Closed-form bounds for a C₂₂H₁₆ hydrocarbon with four hexagons in the Hubbard model

The molecule is C₂₂H₁₆, with the SMILES C=Cc1cccc(-c2cc3ccccc3c3ccccc23)c1. Its 22 carbons, numbered in that order, have one π orbital each, and the 25 bonds are 1–2–…–21, 3–22, 7–22, 8–21, 10–15 and 16–21. The Hamiltonian is H = −t Σ hᵢⱼ + U Σ nᵢ↑nᵢ↓, where hᵢⱼ = Σσ (c†ᵢσ cⱼσ + h.c.) hops along a bond. Here t = 1 and U = 4, so energies are in units of t.

We bracket E₀, the lowest energy of this finite lattice model with 22 π electrons, from the bond graph and its spectrum. Working figures are rounded, while bounds come from interval arithmetic.

Bounds are rounded outwards (lower ones down, upper ones up), and working figures to the nearest. Gaps and percentages come from the printed bounds, and a percentage after “at least” is rounded down.

The graph is bipartite, with the 11 atoms 1, 3, 5, 7, 9, 11, 13, 15, 17, 19 and 21 on one sublattice and 11 on the other, so by Lieb's theorem the ground state has spin 0. Its adjacency matrix A has no zero eigenvalues, and the eigenvalues are ±x, where y = x² solves y¹¹ − 25y¹⁰ + 265y⁹ − … − 100 = 0. So x = 2.5025, 2.1910, 1.9516, 1.7019, 1.3620, 1.3036, 1.1729, 1, 0.7640, 0.6763 and 0.5103. Dropping the repulsion gives E₀ ≥ −2Σx ≥ −30.273.

At half filling the repulsion equals 2Σ(nᵢ − 1)². Shared equally among each atom's bonds, it leaves 25 dimers, whose lowest states are singlets at w/2 − √(w²/4 + 4), with w the mean of 4/degree over the two ends.

degrees | bonds | w | energy ≥
1 and 2 | 1 | 3 | −1.0000
2 and 2 | 8 | 2 | −1.2361
2 and 3 | 11 | 5/3 | −1.3334
3 and 3 | 5 | 4/3 | −1.4416

These add up to −32.7642, worse than dropping the repulsion. Give each atom all of its repulsion and half of each hop. Its d neighbours act as one orbital with hopping √d/2, so that star's lowest energy is 1 − √(1 + d). With one of degree 1, 14 of degree 2 and seven of degree 3, E₀ ≥ −0.4143 − 14×0.7321 − 7×1.0000 = −17.6637.

Langer and Mattis's bound splits H − 22 by spin, into two copies of Tσ + Σsᵢ(nᵢσ − ½), where Tσ is one spin's hopping and sᵢ = 2nᵢ,−σ − 1 = ±1 is conserved. With s the diagonal matrix of those signs, each is at least −½tr√(A² + 1 − (As + sA)). Changing sign on one sublattice reverses only the last term, so by concavity it can be dropped:
E₀ ≥ 22 − tr√(A² + 1) ≈ 22 − 2(2.6949 + 2.4084 + 2.1929 + 1.9739 + 1.6897 + 1.6430 + 1.5413 + 1.4142 + 1.2584 + 1.2072 + 1.1227) = −16.2932, and the certified bound is E₀ ≥ −16.294.

For upper bounds, let the two spins fill the negative levels of −A with opposite staggered potentials ±Δ. At Δ = 1.5, with ω = √(x² + Δ²), each eigenvalue ±x contributes −x²/ω to the hopping energy and Δ/ω to the total staggered moment.

x | eigenvalues | ω | x²/ω | Δ/ω
2.5025 | 2 | 2.9176 | 2.1465 | 0.5141
2.1910 | 2 | 2.6553 | 1.8079 | 0.5649
1.9516 | 2 | 2.4615 | 1.5473 | 0.6094
1.7019 | 2 | 2.2686 | 1.2768 | 0.6612
1.3620 | 2 | 2.0261 | 0.9156 | 0.7403
1.3036 | 2 | 1.9873 | 0.8551 | 0.7548
1.1729 | 2 | 1.9041 | 0.7225 | 0.7878
1.0000 | 2 | 1.8028 | 0.5547 | 0.8320
0.7640 | 2 | 1.6834 | 0.3467 | 0.8911
0.6763 | 2 | 1.6454 | 0.2780 | 0.9116
0.5103 | 2 | 1.5844 | 0.1644 | 0.9467

The hopping energy is −21.2310, and the moment per atom is m = 0.74672. Each atom's double occupancy is (1 − mᵢ²)/4, and uneven moments only lower the total, so this spin-density wave's repulsion is at most 22(1 − m²) ≈ 9.7330, and E₀ ≤ −11.498. A self-consistent unrestricted determinant reaches −11.541, with |n↑ − n↓| = 0.87 (1), 0.77 (2, 4, 6, 9, 11, 22), 0.76 (5, 12, 13, 14, 17, 18, 19, 20), 0.68 (7, 8, 15, 16) and 0.67 (3, 10, 21) on the atoms in brackets.

A product of singlets puts the six-electron ground state on the hexagons {3, 4, 5, 6, 7, 22}, {10, 11, 12, 13, 14, 15} and {16, 17, 18, 19, 20, 21} (at most −3.6687 each) and the two-electron one on 1–2 and 8–9 (2 − √8 = −0.8284 each). The other five bonds average to zero, so E₀ ≤ −12.662.

With the product of singlets, −16.294 ≤ E₀ ≤ −12.662, a gap of 29% of that state's binding energy from separate atoms. A matrix-product state of bond dimension 200 reaches −14.201, so at least 42% of that gap is on the upper side. The ground state is also a trial state at any other U′, with energy E₀ + (U′ − 4)D, where D = Σ⟨nᵢ↑nᵢ↓⟩. Langer and Mattis's bound is −23.370 at U′ = 1.5 and −10.069 at U′ = 8.5, so (−10.069 + 14.201)/4.5 ≤ D ≤ (−14.201 + 23.370)/2.5. The mean double occupancy D/22 therefore lies between 0.041 and 0.167.